6 repelling beads joined by 9 springs into two beads bridged by strands of 1, 2, 2, 2 and 2 springs

Classical beads a to f move in a plane. Each of the springs ab, ac, bc, bd, be, bf, cd, ce, cf has the energy r²/2, and each of the 15 pairs of beads adds 1/r, r being their distance. Springs can cross. Enclose the lowest energy E₀.

Bounds are rounded outwards (lower ones down, upper ones up), the best c down, and energies in other dimensions up. Unless stated otherwise, gaps come from the printed bounds, and shares of the gap are rounded so that they add up.

For any w > 0, 1/r ≥ m(w) − wr²/2 with m = (3/2)w^(1/3), and equality at w = 1/r³. Giving each pair a weight w leaves Σ m(w) plus a quadratic form in the positions, with the matrix Ω = L − L(w), where L is the springs' graph Laplacian and L(w) that of the weights. So Ω ⪰ 0 proves E₀ ≥ Σ m(w).

Equal weights. The degrees are 2, 5, 5, 2, 2, 2, and det(λ − L) = λ(λ − 2)³(λ − 6)². Its lowest nonzero root, 2, must cover the eigenvalue 6w of L(w), so w = 0.3333 (rounded down) and E₀ ≥ 15.60.

Paths. There are 9, 6 pairs at graph distances D = 1, 2. Try w = c/D³. By Cauchy–Schwarz a pair's r² is at most D times the sum of r² along a shortest path, so it loads each spring there by c/D², shared equally among such paths. The loads, divided by c, are
ab ac bd be bf cd ce cf: 1 + (3/2)/4 = 1.375
bc: 1
Loads up to 1 keep Ω ⪰ 0, so c ≈ 0.7273. The unrounded c gives m ≈ 1.3489, 0.6745 and E₀ ≥ 16.18. Testing Ω directly allows c = 0.8, for 16.70.

Free weights. E is convex in the Gram matrix of the beads, so its minimum in 5 dimensions is easy to find, and its unrounded distances give the best w, here rounded down.
pairs | D | r | w | m | r in 2D
ab ac bd be bf cd ce cf | 1 | 1.161 | 0.638 | 1.2913 | 0.97–1.38
bc | 1 | 0.834 | 1.72 | 1.7972 | 0.69
ad ae af de df ef | 2 | 1.769 | 0.18 | 0.8469 | 1.42–2.28
Ω has the diagonal 0.184, 0.728, 0.728, 0.184, 0.184, 0.184, and exact elimination finds only the positive pivots 0.184, 0.02, 0.01, 0.003, 0.002. So E₀ ≥ 17.20. Weights of 14 digits (<0.01 s) give 17.22, and with the best of 150 descents in 2D,
17.22 ≤ E₀ ≤ 17.82.

Relative to the upper bound, the gap is 12% with equal weights, 9.2% with paths, 6.3% with the best c and 3.4% with free weights. The relaxed optimum spans 4 dimensions (numerically), with Σx² = 1.57, 1.57, 1.57, 0.348 along its principal axes. The trial has Σx² = 3.21, 2.24. Of the gap, from unrounded values, under 0.1% is the quadratic form Ω, and the tangents lose over 99.9%, led by the rows of ab (56.3%), ad (33.8%) and bc (9.9%). The best energies found in 1D (21.01) and in 3D (17.37) obey the same bound.